Closed-form bounds for a C₂₁H₁₅ radical with four hexagons in the Hubbard model

The molecule is C₂₁H₁₅, with the SMILES [CH2]c1cccc2ccc3cc4cc(C=C)ccc4cc3c12. Its 21 carbons, numbered in that order, have one π orbital each, and the 24 bonds are 1–2–…–15, 16–17–18–19–20–21, 2–21, 6–21, 9–20, 11–18 and 13–16. The Hamiltonian is H = −t Σ hᵢⱼ + U Σ nᵢ↑nᵢ↓, where hᵢⱼ = Σσ (c†ᵢσ cⱼσ + h.c.) hops along a bond. Here t = 1 and U = 1, so energies are in units of t.

We bracket E₀, the lowest energy of this finite lattice model with 21 π electrons, from the bond graph and its spectrum. Working figures are rounded, while bounds come from interval arithmetic.

Bounds are rounded outwards (lower ones down, upper ones up), and working figures to the nearest. Gaps and percentages come from the printed bounds, and a percentage after “at least” is rounded down.

The graph is bipartite, with the 11 atoms 1, 3, 5, 7, 9, 11, 13, 15, 17, 19 and 21 on one sublattice and 10 on the other, so by Lieb's theorem the ground state has spin 1/2. Its adjacency matrix A has one zero eigenvalue, and the others are ±x, where y = x² solves y¹⁰ − 24y⁹ + 241y⁸ − … + 100 = 0. So x = 2.5090, 2.2468, 1.8767, 1.6194, 1.4142, 1.3497, 1 (twice), 0.7116 and 0.4298. Dropping the repulsion gives E₀ ≥ −2Σx ≥ −28.315.

At half filling the repulsion equals 0.5Σ(nᵢ − 1)². Give each atom all of its repulsion and half of each hop. Its d neighbours act as one orbital with hopping √d/2, so that star's lowest energy is 0.25 − √(0.0625 + d). With two of degree 1, 11 of degree 2 and eight of degree 3, E₀ ≥ −2×0.7808 − 11×1.1862 − 8×1.5000 = −26.6098.

Langer and Mattis's bound splits H − 5.25 by spin, into two copies of Tσ + 0.25Σsᵢ(nᵢσ − ½), where Tσ is one spin's hopping and sᵢ = 2nᵢ,−σ − 1 = ±1 is conserved. With s the diagonal matrix of those signs, each is at least −½tr√(A² + 0.0625 − 0.25(As + sA)). Changing sign on one sublattice reverses only the last term, so by concavity it can be dropped:
E₀ ≥ 5.25 − tr√(A² + 0.0625) ≈ 5.25 − 2(2.5214 + 2.2607 + 1.8933 + 1.6386 + 1.4361 + 1.3727 + 2×1.0308 + 0.7542 + 0.4972) − 0.25 = −23.8716, and the certified bound is E₀ ≥ −23.872.

For upper bounds, let the two spins fill the negative levels of −A with opposite staggered potentials ±Δ. At Δ = 0.05, with ω = √(x² + Δ²), each eigenvalue ±x contributes −x²/ω to the hopping energy and Δ/ω to the total staggered moment.

x | eigenvalues | ω | x²/ω | Δ/ω
2.5090 | 2 | 2.5095 | 2.5085 | 0.0199
2.2468 | 2 | 2.2474 | 2.2462 | 0.0222
1.8767 | 2 | 1.8774 | 1.8760 | 0.0266
1.6194 | 2 | 1.6202 | 1.6186 | 0.0309
1.4142 | 2 | 1.4151 | 1.4133 | 0.0353
1.3497 | 2 | 1.3506 | 1.3488 | 0.0370
1.0000 | 4 | 1.0012 | 0.9988 | 0.0499
0.7116 | 2 | 0.7134 | 0.7098 | 0.0701
0.4298 | 2 | 0.4327 | 0.4269 | 0.1156
0.0000 | 1 | 0.0500 | 0.0000 | 1.0000

The hopping energy is −28.2914, and the moment per atom is m = 0.09118. Each atom's double occupancy is (1 − mᵢ²)/4, and uneven moments only lower the total, so this spin-density wave's repulsion is at most 5.25(1 − m²) ≈ 5.2064, and E₀ ≤ −23.084. A self-consistent unrestricted determinant reaches −23.158, with |n↑ − n↓| = 0.62 (1), 0.19 (3), 0.18 (5), 0.10 (21), 0.07 (2), 0.05 (4, 19), 0.03 (6), 0.02 (7, 8, 10, 20), 0.01 (9, 11, 12, 13, 15, 16, 17, 18) and 0.004 (14) on the atoms in brackets.

A product of singlets puts the six-electron ground state on the hexagons {2, 3, 4, 5, 6, 21} and {9, 10, 11, 18, 19, 20} (at most −6.6011 each) and the two-electron one on 7–8, 12–13, 14–15 and 16–17 (0.5 − √4.25 = −1.5616 each), and leaves one electron on atom 1. The other eight bonds average to zero, so E₀ ≤ −19.448.

With the unrestricted determinant, −23.872 ≤ E₀ ≤ −23.158, a gap of 3.1% of that state's binding energy from separate atoms. A matrix-product state of bond dimension 200 reaches −23.497, so at least 47% of that gap is on the upper side. Redoing the closed-form constructions at other U gives:

U | E₀ ≥ | ≤ spin-density wave | ≤ product of singlets | gap to the best of these
0.5 | −25.957 | −25.695 | −21.612 | 1.0%
2 | −20.403 | −17.963 | −15.763 | 14%
4 | −15.492 | −10.967 | −10.651 | 41%
8 | −10.071 | −5.854 | −5.984 | 68%
16 | −5.680 | −2.981 | −3.105 | 83%